A sum of squares for a Heisenberg magnet on an octahedron

Site i has spin sᵢ and spin vector Sᵢ (ħ = 1). Enclose the lowest eigenvalue E₀ of
  (a) H = 4S₁·S₂ + 4S₁·S₃ + S₁·S₄ + S₁·S₅ + 4S₂·S₃ + 3S₂·S₄ + S₂·S₆ + 3S₃·S₅ + S₃·S₆ + 4S₄·S₅ + 4S₄·S₆ + 4S₅·S₆, with all spins 1/2
  (b) H = S₁·S₂ + 2S₁·S₃ + S₁·S₄ + S₁·S₅ + S₂·S₃ + S₂·S₄ + 2S₂·S₆ + S₃·S₅ + S₃·S₆ + 2S₄·S₅ + S₄·S₆ + S₅·S₆, with all spins 1/2

(a) The aim is to write the energy as a constant plus squares A†A, whose means cannot be negative. Write [i j] for 4Sᵢ·Sⱼ. For spins ½, [i j]² = 3 − 2[i j] and [i j][j k] + [j k][i j] = 2[i k]. H is unchanged by the site permutations (2 3)(4 5) and (1 6)(2 4)(3 5). Average the ground state over the group that these generate, and write ≃ between operators that then have equal means. Let K = 4H ≃ 16[1 2] + 4[1 4] + 8[2 3] + 6[2 4], and take
  A₁ = 10 − [3 4] + [3 5] + 2[4 5] + 2[4 6] + 3[5 6]
    A₁² = 157 − 18[3 4] + 14[3 5] + 42[4 5] + 44[4 6] + 50[5 6] + 2[3 6] − 6[3 4][5 6] + 4[3 5][4 6] ≃ 157 − 18[2 5] + 14[2 4] + 42[2 3] + 94[1 2] + 2[1 4] − 6[1 2][3 4] + 4[1 3][2 4]
  A₂ = 9 + 2[2 3] + 4[2 4] + 3[2 5] + 4[2 6] + 2[4 6] − [5 6]
    A₂² = 231 + 28[2 3] + 56[2 4] + 28[2 5] + 50[2 6] + 60[4 6] + 4[5 6] + 16[3 4] + 12[3 5] + 16[3 6] + 8[2 3][4 6] − 4[2 3][5 6] + 20[4 5] − 8[2 4][5 6] + 12[2 5][4 6] ≃ 231 + 48[2 3] + 68[2 4] + 44[2 5] + 66[1 4] + 64[1 2] + 4[1 2][4 5] − 8[1 3][2 4] + 12[1 2][3 4]
  A₃ = 2 − [2 3] + [4 6] + [5 6]
    A₃² = 13 − 6[2 3] + 2[4 6] + 2[5 6] − 2[2 3][4 6] − 2[2 3][5 6] + 2[4 5] ≃ 13 − 4[2 3] + 4[1 2] − 4[1 2][4 5]
Let W = 2A₁² + A₂² + A₃², and compare it with the energy term by term:
operator | coefficient in W | in 16K
[1 2] | 2·94 + 64 + 4 = 256 | 256
[1 4] | 2·2 + 66 = 70 | 64
[2 3] | 2·42 + 48 − 4 = 128 | 128
[2 4] | 2·14 + 68 = 96 | 96
[2 5] | 2·(−18) + 44 = 8 | 0
[1 2][3 4] | 2·(−6) + 12 = 0 | 0
[1 3][2 4] | 2·4 − 8 = 0 | 0
[1 2][4 5] | 4 − 4 = 0 | 0
1 | 2·157 + 231 + 13 = 558 | 0
So 16K ≃ W − 558 − 6[1 4] − 8[2 5]. As ⟨W⟩ ≥ 0 and each bracket is −3 or 1, 4E₀ ≥ (−558 − 6 − 8)/16 = −143/4 = −35.75.

For an upper bound, take a − b, where a = (1,2)(3,5)(4,6), b = (1,3)(2,4)(5,6) are products of singlets (↑↓ − ↓↑)/√2. Between two of them, Sᵢ·Sⱼ is −3/4 or 3/4 times the overlap if their bonds link i to j in an odd or even number of steps, and otherwise 0. So
  ⟨a|H|a⟩ = (3/4)(−4 − 3 − 4) = −33/4
  ⟨a|b⟩ = 1/4, ⟨a|H|b⟩ = (3/16)(−4 − 4 + 1 + 1 + 4 − 3 + 1 − 3 + 1 + 4 − 4 − 4) = −15/8
  ⟨b|H|b⟩ = (3/4)(−4 − 3 − 4) = −33/4
and ⟨H⟩ = [−33/4 − 2·(−15/8) − 33/4]/[1 − 2·(1/4) + 1] = −17/2 = −8.5.

Hence −8.9375 ≤ E₀ ≤ −8.5, a gap of 5.1% of the trial energy's depth below the spectrum's mean (at 0). Numerically (uncertified) E₀ ≈ −8.5000, so the lower bound has all of the slack.

(b) H is unchanged by the site permutations (1 2 4)(3 6 5) and (1 3)(2 5)(4 6). Average the ground state over the group that these generate, and write ≃ between operators that then have equal means. Let K = 4H ≃ 6[1 2] + 6[1 3] + 3[1 5], and take
  A₁ = 16 + 2[1 5] − [2 5] + 3[3 5] + 5[4 5] + [5 6]
    A₁² = 376 + 56[1 5] − 34[2 5] + 78[3 5] + 110[4 5] + 30[5 6] − 4[1 2] + 12[1 3] + 20[1 4] + 4[1 6] − 6[2 3] − 10[2 4] − 2[2 6] + 30[3 4] + 6[3 6] + 10[4 6] ≃ 376 + 60[1 5] + 120[1 2] + 120[1 3]
Let W = A₁²:
operator | in W | in 20K
[1 2] | 120 | 120
[1 3] | 120 | 120
[1 5] | 60 | 60
1 | 376 | 0
So 20K ≃ W − 376. As ⟨W⟩ ≥ 0, 4E₀ ≥ −94/5 = −18.8.

For an upper bound, take 4a − b, where a = (1,3)(2,6)(4,5), b = (1,5)(2,3)(4,6). So
  ⟨a|H|a⟩ = (3/4)(−2 − 2 − 2) = −9/2
  ⟨a|b⟩ = 1/4, ⟨a|H|b⟩ = (3/16)(1 − 2 + 1 − 1 − 1 + 1 − 2 + 1 + 1 − 2 − 1 + 1) = −9/16
  ⟨b|H|b⟩ = (3/4)(−1 − 1 − 1) = −9/4
and ⟨H⟩ = [16·(−9/2) − 8·(−9/16) − 9/4]/[16 − 8·(1/4) + 1] = −4.65.

Hence −4.7 ≤ E₀ ≤ −4.65, a gap of 1.1% of the trial energy's depth below the spectrum's mean (at 0). Numerically E₀ ≈ −4.6995, so the upper bound has 99% of the slack.